A one-dimensional cluster ABCD with contact forces

The real line holds one particle A of mass 4, one particle B of mass 4, one particle C of mass 1 and a fixed centre D. H = Σpᵢ²/2mᵢ + Σgᵢⱼδ(xᵢ − xⱼ) over six pairs (ħ = 1), where g(AB) = 0, g(AC) = −1, g(AD) = −4, g(BC) = 1, g(BD) = −2 and g(CD) = −2. Is ABCD stable, and where is the bottom E of its spectrum?

Decimal bounds, including those on the margin of stability, are rounded outwards (lower ones down, upper ones up). Percentages come from the printed bounds.

A pair of reduced mass μ has the cusp exp(−κ|x|), with κ = −μg: κ(AB) = 0 × 2 = 0, κ(AC) = 1 × 4/5 = 4/5, κ(AD) = 4 × 4 = 16, κ(BC) = −1 × 4/5 = −4/5, κ(BD) = 2 × 4 = 8 and κ(CD) = 2 × 1 = 2. So AC is bound at −½ × 4/5 × 1 = −2/5, AD is bound at −½ × 16 × 4 = −32, BD is bound at −½ × 8 × 2 = −8 and CD is bound at −½ × 2 × 2 = −2.

Share each particle's kinetic energy equally among its attractive pairs (two for A, one for B, two for C), which then have reduced masses μ(AC) = 8/5, μ(AD) = 8, μ(BD) = 4 and μ(CD) = 2. Dropping the BC repulsion leaves E ≥ −Σμg²/2 = −384/5 = −76.8000.

Barta: E is at least the least Hψ/ψ of any positive ψ. The product ψ of the six cusps cancels every δ, and decays in each gap at the rate a = Σκ of the pairs spanning it. With vᵢ = −∂ᵢ ln ψ/mᵢ, the twelve orderings up to reflection have
ordering | a | v | Hψ/ψ = −Σ½mv² | probability
ABCD | 84/5, 24, 26 | −21/5, −9/5, −2, 0 | −1094/25 | 0.0060
ABDC | 84/5, 24, 2 | −21/5, −9/5, 0, 2 | −1094/25 | 0.0774
ACBD | 84/5, 86/5, 26 | −21/5, −2/5, −11/5, 0 | −1126/25 | 0.0083
ACDB | 84/5, 86/5, 36/5 | −21/5, −2/5, 0, 9/5 | −1046/25 | 0.0300
ADBC | 84/5, 54/5, 2 | −21/5, 0, 11/5, 2 | −1174/25 | 0.1720
ADCB | 84/5, 54/5, 36/5 | −21/5, 0, 18/5, 9/5 | −1206/25 | 0.0478
BACD | 36/5, 24, 26 | −9/5, −21/5, −2, 0 | −1094/25 | 0.0139
BADC | 36/5, 24, 2 | −9/5, −21/5, 0, 2 | −1094/25 | 0.1806
BCAD | 36/5, 54/5, 26 | −9/5, −18/5, −19/5, 0 | −1046/25 | 0.0309
BDAC | 36/5, 86/5, 2 | −9/5, 0, 19/5, 2 | −934/25 | 0.2521
CABD | 2, 86/5, 26 | −2, −19/5, −11/5, 0 | −1014/25 | 0.0698
CBAD | 2, 54/5, 26 | −2, −11/5, −19/5, 0 | −1014/25 | 0.1112
The least value, in ADCB, proves E ≥ −1206/25 = −48.2400. The probabilities go as 1/Πa, and averaging with their unrounded values gives E ≤ −42.2260.

The v need not be a gradient. Squaring ∂ᵢ + mᵢvᵢ proves E ≥ −max Σ½mv² whenever the separation speeds of two neighbours, before and after their exchange, add up to at least −2g: 0 for AB, 2 for AC, 8 for AD, −2 for BC, 4 for BD and 4 for CD. The centre D keeps v = 0. The optimum rounds to this, with v reversed and negated in mirror images.
ordering | v | Σ½mv²
ABCD | −4.16, −1.74, −1.94, 0 | 42.5482
ABDC | −4.04, −1.94, 0, 2.06 | 42.2922
ACBD | −4.05, −0.37, −2.17, 0 | 42.29125
ACDB | −4.21, −0.68, 0, 1.83 | 42.3772
ADBC | −4.01, 0, 2.06, 1.89 | 42.43345
ADCB | −4.03, 0, 3.32, 1.49 | 42.4332
BACD | −1.76, −4.18, −1.69, 0 | 42.56805
BADC | −1.92, −4.02, 0, 2.31 | 42.36165
BCAD | −1.53, −3.48, −3.97, 0 | 42.2588
BDAC | −1.97, 0, 3.98, 2.45 | 42.44385
CABD | −2.28, −3.96, −2.03, 0 | 42.2042
CBAD | −2.01, −2.06, −3.99, 0 | 42.34745
In BDAC, for instance, BD has 1.97 + 2.03 = 4 with DBAC, DA has 3.98 + 4.02 = 8 with BADC and AC has −1.53 + 3.53 = 2 with BDCA. Hence E ≥ −42.56805.

For an upper bound, let the rate in a gap depend freely on the two groups that it separates: a = 16.4 for A–BCD, 7.4 for B–ACD, 2.2 for C–ABD, 26.1 for D–ABC, 23.9 for AB–CD, 17.7 for AC–BD and 10.5 for AD–BC.
ordering | probability | v | Σ½mv² | contacts Σga
ABCD | 0.0067 | −4.1, −1.875, −2.2, 0 | 43.07 | 23.9 − 52.2 = −28.3
ABDC | 0.0790 | −4.1, −1.875, 0, 2.2 | 43.07 | −47.8 − 4.4 = −52.2
ACBD | 0.0090 | −4.1, −1.3, −2.1, 0 | 43.29 | −16.4 + 17.7 − 52.2 = −50.9
ACDB | 0.0317 | −4.1, −1.3, 0, 1.85 | 41.31 | −16.4 − 35.4 − 14.8 = −66.6
ADBC | 0.1799 | −4.1, 0, 2.075, 2.2 | 44.65 | −65.6 − 21 + 2.2 = −84.4
ADCB | 0.0535 | −4.1, 0, 3.1, 1.85 | 45.27 | −65.6 − 21 + 7.4 = −79.2
BACD | 0.0148 | −1.85, −4.125, −2.2, 0 | 43.30 | −23.9 − 52.2 = −76.1
BADC | 0.1752 | −1.85, −4.125, 0, 2.2 | 43.30 | −95.6 − 4.4 = −100
BCAD | 0.0336 | −1.85, −3.1, −3.9, 0 | 42.07 | 7.4 − 10.5 − 104.4 = −107.5
BDAC | 0.2365 | −1.85, 0, 3.875, 2.2 | 39.30 | −14.8 − 70.8 − 2.2 = −87.8
CABD | 0.0671 | −2.2, −3.875, −2.1, 0 | 41.27 | −2.2 − 52.2 = −54.4
CBAD | 0.1130 | −2.2, −2.075, −3.9, 0 | 41.45 | 2.2 − 104.4 = −102.2
The unrounded entries give E ≤ −42.2964, and sums of 3, 8 and 24 such functions give −42.3131, −42.3288 and −42.3326 (0.66 s).

Against E ≤ −42.3326, relative gaps are 81% for shared kinetic energy, 14% for Barta and 0.11% for the unrounded v, whose bound is −42.3804 (10 ms). Dropping the BC repulsion lowers that to −44.170. Uncertified, the optimum's multipliers (and the trial state) give probability 0.219 (0.229) to BDAC, 0.190 (0.186) to ADBC and 0.169 (0.174) to BADC, the trial state's three likeliest orderings, while ⟨δ⟩ is 5.19 (5.22) for AB, 2.10 (2.05) for AC, 16.05 (16.04) for AD, 1.49 (1.55) for BC, 7.75 (7.78) for BD and 2.23 (2.21) for CD.

The same bound on the fragments gives thresholds of −40 for C + ABD, at least −36.1708 for B + ACD, −32 for AD + BC, at least −8.7351 for A + BCD, −42/5 for AC + BD, −2 for AB + CD and at least −0.4001 for D + ABC. So ABCD is stable, by at least 2.3326 and at most 2.3804, against C + ABD.